A particle in a polyiamond of 28 triangles

·· ·· ▲A ·· ·· ·· ·· ·· ·· ··
·· ▲B ▼C ▲D ·· ▲E ▼F ·· ·· ··
▲G ▼H ▲I ▼J ▲K ▼L ▲M ·· ·· ··
·· ▲N ▼O ▲P ▼Q ▲R ▼S ▲T ▼U ··
·· ▼V ·· ▼W ·· ▼X ▲Y ▼Z ▲a ▼b

These equilateral triangles of side 1 are joined along their common edges. Bound the lowest eigenvalue λ₁ of the continuum −∇² with hard walls. How much must be known about the higher levels?

Bounds are rounded outwards (lower ones down, upper ones up), and the tabulated levels μ are rounded down and Ritz values up. Gaps come from the printed bounds.

The area is 7√3, so Faber–Krahn gives λ₁ ≥ 1.498. Along the three lattice directions, chord lengths ℓ are at most (5, 4, 4) in K and Q; (4, 4, 4) in L; (5, 4, 3) in J. Each chord costs at least π²/ℓ², |∇ψ|² is 2/3 of the three squared derivatives' sum, and no triangle, listed or not, has a smaller Σ1/ℓ² than the first, so λ₁ ≥ (2π²/3)(1/25 + 1/16 + 1/16) ≥ 1.085.

Crouzeix–Raviart functions are linear on each triangle and match only at edge midpoints. Their lowest level μ obeys μu = 16u − 4s, where s sums u over the other edges of an edge's two triangles. By Collatz–Wielandt, the largest s/u for any positive u on the 31 inner edges bounds μ from below:

edge | u | s | s/u ≤
AC | 12 | 18 + 22 = 40 | 3.334
BC | 18 | 12 + 26 + 22 = 60 | 3.334
BH | 26 | 18 + 22 + 51 = 91 | 3.500
CD | 22 | 12 + 18 + 47 = 77 | 3.500
DJ | 47 | 22 + 67 + 74 = 163 | 3.469
EF | 10 | 32 | 3.200
EL | 32 | 10 + 64 + 38 = 112 | 3.500
GH | 22 | 26 + 51 = 77 | 3.500
HI | 51 | 26 + 22 + 67 + 62 = 177 | 3.471
IJ | 67 | 47 + 51 + 62 + 74 = 234 | 3.493
IO | 62 | 51 + 67 + 38 + 60 = 216 | 3.484
JK | 74 | 47 + 67 + 64 + 80 = 258 | 3.487
KL | 64 | 32 + 74 + 80 + 38 = 224 | 3.500
KQ | 80 | 74 + 64 + 71 + 70 = 279 | 3.488
LM | 38 | 32 + 64 + 37 = 133 | 3.500
MS | 37 | 38 + 53 + 38 = 129 | 3.487
NO | 38 | 62 + 11 + 60 = 133 | 3.500
NV | 11 | 38 | 3.455
OP | 60 | 62 + 38 + 71 + 38 = 209 | 3.484
PQ | 71 | 80 + 60 + 38 + 70 = 248 | 3.493
PW | 38 | 60 + 71 = 131 | 3.448
QR | 70 | 80 + 71 + 53 + 40 = 244 | 3.486
RS | 53 | 37 + 70 + 40 + 38 = 185 | 3.491
RX | 40 | 70 + 53 + 16 = 139 | 3.475
ST | 38 | 37 + 53 + 18 + 25 = 133 | 3.500
TU | 18 | 38 + 25 = 63 | 3.500
TZ | 25 | 38 + 18 + 16 + 13 = 85 | 3.400
XY | 16 | 40 + 16 = 56 | 3.500
YZ | 16 | 25 + 16 + 13 = 54 | 3.375
Za | 13 | 25 + 16 + 4 = 45 | 3.462
ab | 4 | 13 | 3.250

So μ ≥ 16 − 4×7/2 = 2, from BH, CD, EL, GH, KL, LM, NO, ST, TU and XY. Liu's bound 1/λ₁ ≤ 1/μ + (0.1893h)² allows for what such functions miss on triangles of side h. With h = 1 it gives λ₁ ≥ 1.866. From above, take a continuous piecewise linear ψ with these values on the lattice with h = 1/2, where dots lie on the wall:

             ·
           ·   ·
         ·   2   ·       ·   ·   ·
       ·   5   6   ·   ·   1   ·
     ·   6  11  10   ·   5   ·
   ·   3  10  16  16  13   9   ·
 ·   ·   ·  12  18  19  17  10   ·   ·   ·
       ·   5  11  14  15  14   9   3   ·
     ·   1   ·   5   ·   9  10   6   ·   ·   ·
       ·   ·   ·   ·   ·   5   5   2   0   ·
         ·       ·       ·   ·   ·   ·   ·

With Σψ² = 3587 and Σψψ′ = 8726 over neighbouring pairs, λ₁ ≤ 32(10761 − 8726)/(10761 + 8726) ≤ 3.342. On finer meshes, the same two methods give:

h | edges | μ | lower | upper | gap/upper | time
1/2 | 146 | 2.497 | 2.442 | 3.335 | 27% | 8 ms
1/4 | 628 | 2.6932 | 2.677 | 3.014 | 11% | 20 ms
1/8 | 2600 | 2.7767 | 2.772 | 2.907 | 4.6% | 50 ms
1/16 | 10576 | 2.81211 | 2.811 | 2.867 | 2.0% | 0.5 s (also bounding λ₂ to λ₅)

The finest mesh also proves λ₂ ≥ ρ = 4.46. For a normalized trial state u of energy Λ < ρ and a field σ with div σ = −Λu, let η² = ∫|σ − ∇u|². Lehmann–Goerisch gives 1/λ₁ ≤ 1/Λ + ρη²/(Λ²(ρ − Λ)).

degree | triangles | η² | lower | upper Λ | gap/upper | time
2 | 112 | 0.11 | 2.63 | 2.92 | 9.9% | 10 ms
4 | 112 | 0.028 | 2.780 | 2.856 | 2.7% | 20 ms
2 | 260, graded | 0.0142 | 2.811 | 2.85069 | 1.4% | 10 ms
4 | 408, graded | 0.00013 | 2.83812 | 2.83848 | 0.013% | 50 ms

Keep degree 4 without grading, whose lowest Ritz values are 2.856, 4.498, 6.566 and 8.023. With n states, ρ must bound level n + 1 and exceed the n-th of these.

n | source of ρ | ρ | λ₁ ≥ | gap/2.856
1 | two equal discs (Krahn–Szegő) | 2.99 | 2.35 | 18%
1 | h = 1/2 | 4.01 | 2.762 | 3.3%
1 | h = 1/4 | 4.32 | 2.776 | 2.8%
1 | h = 1/16 | 4.46 | 2.780 | 2.7%
2 | h = 1/16 | 6.52 | 2.807 | 1.7%
4 | h = 1/16 | 10.5 | 2.817 | 1.4%